A strict-correlation bound on the ground state of six electrons hopping on 5 sites of a square lattice

A finite lattice model has six spin-½ electrons, at most two per site. The sites are A (1,0), B (2,0), C (1,1), D (0,2), E (1,2):

    A B
    C
  D E

The screened pair energy 120 exp(−r/2)/r is rounded to w = 73, 42, 22, 18, 10 at squared distances r² = 1, 2, 4, 5, 8. A pair on one site has w = 110. A uniform field, adding 22 per unit of the first coordinate, gives the rounded site energies v = A 22, B 44, C 22, D 0, E 22. With n_i counting the particles on site i, the Hamiltonian is Ĥ = T + Σ v_i n_i + W, where W is the total repulsion and T hops with amplitude −t = −3 along the bonds AB, AC, CE, DE. E₀ is its lowest eigenvalue.

Bounds are rounded outwards (lower ones down, upper ones up). Gaps come from the printed numbers.

The pair energies are
    A   B   C   D   E
A 110  73  73  18  22
B     110  42  10  18
C         110  42  73
D             110  73
E                 110

Upper bounds. Without hopping, the best configuration (list of occupied sites) is AABDDE, with repulsion 666 and site energy 110, so E₀ ≤ 776. A trial vector from diagonalizing 100 states of least |S_z| gives E₀ ≤ 772.9836, with ⟨n⟩ = A 1.66, B 1.32, C 0.02, D 1.99, E 1.00 (rounding makes them total 5.99). Gaps are relative to the 3.0164 that hopping gains.

Lower bounds. For any potential u, Ĥ = (T + Σ (v_i + u_i) n_i) + (W − Σ u_i n_i). The first part describes free fermions, and is at least the sum of its lowest filled levels, which are rounded down here. The second is classical, and is at least its minimum over the 45 configurations.
1. Take u = 0. The filled levels sum to −2·0.4091 + 2·17.7771 + 2·22.0000 = 78.7360. The classical minimum is 646, at ABBDDE. So E₀ ≥ 724.7360 (gap 1600%).
2. Take u = −v, which leaves bare hopping. The filled levels sum to −2·5.1962 − 2·3.0000 + 2·0.0000 = −16.3924. The classical minimum is 666 + 110 = 776, at AABDDE. So E₀ ≥ 759.6076 (gap 443%).
3. Take the mean field of the trial occupations, Σ_{j≠i} w_ij ⟨n_j⟩ + 55⟨n_i⟩, rounded and shifted: u = (21, 7, 108, 0, 36). The filled levels sum to −2·0.1550 + 2·41.9073 + 2·51.9883 = 187.4812. The classical minimum is 706 − 230 = 476, at BBCCDD. So E₀ ≥ 663.4812 (gap 3630%).
4. Maximize over u, which is Kohn–Sham theory with the strictly correlated functional, and round: u = (20, 0, 51, 8.1, 24.1). The filled levels sum to 2·7.8637 + 2·39.6499 + 2·45.8479 = 186.7230. The classical minimum is 666 − 80.3 = 585.7, at AABDDE (tied with AABDEE, ABBDDE and ABCDDE). So E₀ ≥ 772.4230 (gap 19%).

Before u is rounded, mixtures of the free ground states and of the classical minima share one density, A 1.62, B 1.34, C 0.04, D 1.99, E 1.01 (uncertified). The determinant of the filled levels is itself a trial state, with energy at most 812.3, which is worse than not hopping at all. The gap of 0.5606 has two sources: the trial vector lies 0.4597 above step 4's sum of levels and 0.1009 above its classical minimum. Eight of the vector's likeliest configurations are
configuration | repulsion W | Σu | W − Σu above its minimum | probability
AABDDE | 666 | 80.3 | 0 | 0.6587
ABBDDE | 646 | 60.3 | 0 | 0.3185
ABCDDE | 697 | 111.3 | 0 | 0.0112
AABDEE | 682 | 96.3 | 0 | 0.0040
BBCDDE | 683 | 91.3 | 6 | 0.0022
ABBCDD | 683 | 87.2 | 10.1 | 0.0020
ABBDEE | 666 | 76.3 | 4 | 0.0016
AABCDD | 730 | 107.2 | 37.1 | 0.0015

Changing the hopping, with u optimized anew and each gap relative to that hopping's gain:
t | E₀ ≥, with u = 0 | E₀ ≥, best u | E₀ ≤ | gap
2 | 727.9 | 774.147 | 774.375 | 14%
3 | 724.7 | 772.4230 | 772.9836 | 19%
5 | 717.7 | 767.91 | 769.60 | 26%
15 | 676.0 | 730.32 | 742.49 | 36%
50 | 497.3 | 556.01 | 580.93 | 13%
200 | −316.8 | −245.45 | −219.10 | 2.6%